Symmetry sectors of spinless fermions on a hexagon

The bonds ⟨ij⟩ are 1–2, 1–6, 2–3, 3–4, 4–5, 5–6. N fermions have H = Σ [V nᵢnⱼ − t(cᵢ†cⱼ + cⱼ†cᵢ)]. Enclose the lowest eigenvalue E₀, and find its symmetry, for
  (a) N = 3; t = 1; V = −4
  (b) N = 3; t = 1; V = 1

Bounds are rounded outwards (lower ones down, upper ones up), and the distance from E₀ to the levels of any other sector is rounded down.

(a) Label each site by its occupation, and order the creation operators by site. A symmetry relabels them, and reordering gives a sign. Split the 20 states by their signs under the site swap (1 2)(3 6)(4 5) and the site swap (1 4)(2 5)(3 6). In a sector, the amplitudes of a few configurations fix the rest, and each row below gives Hψ at one of them.

Sector (+ +), on 111000, 110100, 101100, 101001: [[−8, −1, 0, 1], [−1, −3, −1, 0], [0, −1, −4, −1], [1, 0, −1, −3]]. Its characteristic polynomial is x⁴ + 18x³ + 109x² + 264x + 220 = (x + 2)(x + 5)(x² + 11x + 22). The lowest root is −11/2 − √33/2 ≈ −8.3723.

Sector (+ −), on 111000, 110100, 101100, 101010, 101001, 100011: [[−8, −1, 0, 0, 1, 0], [−1, −3, −1, 1, 0, 0], [0, −1, −4, −1, 1, 1], [0, 2, −2, 0, −2, 0], [1, 0, 1, −1, −3, 0], [0, 0, 2, 0, 0, −8]]. Its polynomial is x⁶ + 26x⁵ + 245x⁴ + 964x³ + 988x² − 2784x − 5472 = (x + 3)(x² + 13x + 38)(x³ + 10x² + 8x − 48). At x = −8.36 − u, x³ + 10x² + 8x − 48 is −(u³ + 15.08u² + 50.4688u + 0.261…), which has no zero for u ≥ 0. The factor x² + 13x + 38 first vanishes at −13/2 − √17/2 ≈ −8.56 and x + 3 vanishes at −3. The lowest root is −13/2 − √17/2 ≈ −8.5616.

Sector (− +), on 111000, 110100, 101100, 101010, 101001, 100011: [[−8, −1, 0, 0, −1, 0], [−1, −5, −1, −1, 0, 0], [0, −1, −4, −1, −1, −1], [0, −2, −2, 0, −2, 0], [−1, 0, −1, −1, −5, 0], [0, 0, −2, 0, 0, −8]]. Its polynomial is x⁶ + 30x⁵ + 341x⁴ + 1780x³ + 3852x² + 704x − 5280 = (x + 5)(x + 6)(x² + 8x − 8)(x² + 11x + 22). The factor x² + 8x − 8 first vanishes at −4 − 2√6 ≈ −8.90 and x² + 11x + 22 first vanishes at −11/2 − √33/2 ≈ −8.37. The lowest root is −4 − 2√6 ≈ −8.8990.

Sector (− −), on 111000, 110100, 101100, 101001: [[−8, −1, 0, −1], [−1, −5, −1, 0], [0, −1, −4, 1], [−1, 0, 1, −5]]. Its polynomial is x⁴ + 22x³ + 173x² + 576x + 684 = (x + 3)(x + 6)(x² + 13x + 38). The lowest root is −13/2 − √17/2 ≈ −8.5616.

So E₀ = −4 − 2√6 ≈ −8.8990, in sector (− +). Every level of the other sectors is at least 0.33 higher. A bound from the fully symmetric sector alone would have been false.

(b) Split the 20 states by their signs under the site swap (1 2)(3 6)(4 5) and the site swap (1 4)(2 5)(3 6).

Sector (+ +), on 111000, 110100, 101100, 101001: [[2, −1, 0, 1], [−1, 2, −1, 0], [0, −1, 1, −1], [1, 0, −1, 2]]. Each diagonal entry, less the sizes of the rest of its row, gives the start of a Gershgorin disc: 0, 0, −1, 0. So no level is below −1.

Sector (+ −), on 111000, 110100, 101100, 101010, 101001, 100011: [[2, −1, 0, 0, 1, 0], [−1, 2, −1, 1, 0, 0], [0, −1, 1, −1, 1, 1], [0, 2, −2, 0, −2, 0], [1, 0, 1, −1, 2, 0], [0, 0, 2, 0, 0, 2]]. Its polynomial is x⁶ − 9x⁵ + 20x⁴ + 14x³ − 72x² + 16x + 48 = (x − 2)(x² − 2x − 2)(x³ − 5x² − 2x + 12). At x = −1.6 − u, x³ − 5x² − 2x + 12 is −(u³ + 9.8u² + 21.68u + 1.696), and at x = −1.5 it has the other sign, 0.375. The factor x² − 2x − 2 first vanishes at 1 − √3 ≈ −0.73 and x − 2 vanishes at 2. So the lowest root lies between −1.6 and −1.5.

Sector (− +), on 111000, 110100, 101100, 101010, 101001, 100011: [[2, −1, 0, 0, −1, 0], [−1, 0, −1, −1, 0, 0], [0, −1, 1, −1, −1, −1], [0, −2, −2, 0, −2, 0], [−1, 0, −1, −1, 0, 0], [0, 0, −2, 0, 0, 2]]. Its polynomial is x⁶ − 5x⁵ − 4x⁴ + 50x³ − 68x² + 24x = x(x − 3)(x² + 2x − 4)(x² − 4x + 2). The factor x² + 2x − 4 first vanishes at −1 − √5 ≈ −3.24 and x² − 4x + 2 first vanishes at 2 − √2 ≈ 0.59. The lowest root is −1 − √5 ≈ −3.2361.

Sector (− −), on 111000, 110100, 101100, 101001: [[2, −1, 0, −1], [−1, 0, −1, 0], [0, −1, 1, 1], [−1, 0, 1, 0]]. Gershgorin's discs start at 0, −2, −1, −2. So no level is below −2.

So E₀ = −1 − √5 ≈ −3.2361, in sector (− +). Every level of the other sectors is at least 1.23 higher. A bound from the fully symmetric sector alone would have been false.